Bose–Hubbard model on the simple cubic lattice at fixed chemical potential: moment bootstrap

Each site of the infinite simple cubic lattice holds any number of bosons, n = b†b. A site has 6 neighbours.
H = −Σ_⟨ij⟩ (b_i†b_j + h.c.) + 4 Σ n_i(n_i − 1) − 4 Σ n_i.
Bound e, the lowest energy per site over all particle numbers.

Bounds and proved ranges are rounded outwards (lower ends down, upper ends up). Gaps come from the rounded bounds.

For a first lower bound, dropping (b_i − b_j)†(b_i − b_j) ≥ 0 from every bond leaves 4n(n − 1) − 10n on each site. For n = 0, 1, 2, … this convex function starts 0, −10, −12, −6, 8, so e ≥ −12.

Trial states give the upper bounds −8.280 from a mean-field product with ⟨n⟩ = 1.54 and |⟨b⟩| = 1.16; −8.311 from a product of clusters of 4 sites.

The bootstrap works with the moments of a large periodic lattice's ground state, which stays a ground state when averaged over the space group, complex conjugation and the global phase. Let 1 be a neighbour of site 0, and average over the choices. Then
e = −4⟨n⟩ + 4⟨b†²b²⟩ − 6⟨b₀†b₁⟩.
Minimizing this under constraints that the ground state obeys gives a lower bound. For any operators O, the matrix ⟨O†O′⟩ is positive (positivity), and ⟨[H, O]⟩ = 0 (stationarity). As no O can lower the energy, the matrix G(O, O′) = ½⟨O†[H, O′] + O′†[H, O]⟩ is positive too (stability). For example,
G(b, b) = 4⟨n⟩ − 8⟨b†²b²⟩ + 6⟨b₀†b₁⟩
G(b†, b†) = −4 + 12⟨n⟩ + 8⟨b†²b²⟩ − 6⟨b₀†b₁⟩
G(n, n) = 6⟨b₀†b₁⟩
G(b², b²) = −16⟨b†³b³⟩ + 12⟨b₀†²b₀b₁⟩
G(b†b², b†b²) = −4⟨b†²b²⟩ − 20⟨b†³b³⟩ − 8⟨b†⁴b⁴⟩ + 12⟨b₀†²b₀b₁⟩ + 6⟨b₀†³b₀²b₁⟩
G(b†², b†²) = 96⟨n⟩ + 96⟨b†²b²⟩ + 16⟨b†³b³⟩ − 24⟨b₀†b₁⟩ − 12⟨b₀†²b₀b₁⟩
G(b, b†b²) = −4⟨b†²b²⟩ − 8⟨b†³b³⟩ + 6⟨b₀†²b₀b₁⟩

The first rung is positivity for the operators 1, b₀², b₀³, and b, b† and n on site 0 and its 6 neighbours. Later rungs add stationarity and stability, which grow with the moments in use, and these groups of operators with their adjoints (not counting any that the first rung has):
hops (12 operators): b_i†b_j, n_j on bonds at site 0
far (36 operators): b within two steps
cubics (62 operators): b_i, n_i b_i, n_i b_j, b_i†b_j² on the hops' bonds
pairs (25 operators): b_i², b_i b_j there
quartics (37 operators): b_i†²b_i², b_i†²b_i b_j, n_i n_j there
integers: ⟨O†(n₀ − m)(n₀ − m − 1)O′⟩ is positive, for m = 0…3 and O of degree 2 or less
Each dual certificate is checked in interval arithmetic. Its residual is controlled by a priori bounds ⟨b†ᵏbᵏ⟩ ≤ 2.3, 2.9, 2.9, 3.7, … for k = 1, 2, …, which follow from G(bᵏ, bᵏ) ≥ 0.

Each row keeps the earlier constraints. Where there was a choice, the first column shows the gap that each candidate would leave, and the best was taken. Gaps to −8.311 are relative to the size of the best trial state's hopping energy, which is 8.08.
gap if added | added | moments | largest matrix | e ≥ | gap | seconds (other candidates excluded)
– | first rung | 9 | 8 | −12.251 | 49% | 0.02
– | stationarity and stability | 15 | 8 | −12.251 | 49% | 0.03
hops 9.8%, far 49%, cubics 16%, pairs 49%, quartics 36%, integers 46% | hops | 58 | 20 | −9.106 | 9.8% | 0.07
far 9.8%, cubics 6.1%, pairs 7.4%, quartics 5.4%, integers 9.8% | quartics | 138 | 57 | −8.747 | 5.4% | 0.2
far 5.4%, cubics 4.6%, pairs 5.4%, integers 5.0% | cubics | 355 | 57 | −8.685 | 4.6% | 1
far 3.3%, pairs 4.6%, integers 4.6% | far | 495 | 57 | −8.579 | 3.3% | 2
pairs 3.3%, integers 3.3% | pairs | 495 | 57 | −8.577 | 3.3% | 3
– | integers | 495 | 57 | −8.575 | 3.3% | 3
The last rung has 46 stationarity equations. Its gap is 7.6% without stability, 6.1%* without quartics, 5.3% without hops, 5.0% without cubics, 4.6% without far and still 3.3% without any one of stationarity, pairs or integers. An asterisk means that the solver stalled short of the optimum, and the entry is the best that was certified with those constraints or some of them.

Some optimal moments of the first and last rungs follow. They are uncertified, and quantities at an optimum use their unrounded values. Extremizing a moment on the last rung, with the energy held below the best trial state's, proves a range for it. A dash marks a first-rung moment that isn't in e.
moment | first rung | last rung | proved range
⟨n⟩ | 1.75 | 1.55 | 1.46 to 1.63
⟨b†²b²⟩ | 1.31 | 1.46 | 1.26 to 1.64
⟨b₀†b₁⟩ | 1.75 | 1.37 | 1.24 to 1.43
⟨n₀n₁⟩ | – | 2.32 | 2.07 to 2.57
⟨b†³b³⟩ | – | 0.77 | 0.58 to 0.91
At the last optimum, G(b, b†b²)² ≤ G(b, b) G(b†b², b†b²) reads 1.93² ≤ 2.75 × 3.95. The density is strictly between 1 and 2, which excludes a Mott insulator of integer filling. In all, −8.575 ≤ e ≤ −8.311. Fitted to the last rung's moments, the operator A ≈ b₀ + 0.57n₀b₀ − 0.27 Σ_j b_j + 0.029n₀ Σ_j b_j − 0.049 Σ_j n_j b_j has ⟨A†A⟩ = 0.0038 before rounding, against 1.5 for its first term alone, so its square is a nearly tight constraint.

With stationarity, stability, hops, quartics and cubics added, at other chemical potentials:
coefficient of Σ n | e ≥ | trial state's e | ⟨n⟩
0 | −3.52 | −3.22 | 0.84 to 1.13
−2 | −5.84 | −5.50 | 1.12 to 1.40
−6 | −12.06 | −11.64 | 1.65 to 1.92
−8 | −15.96 | −15.51 | 1.92 to 2.18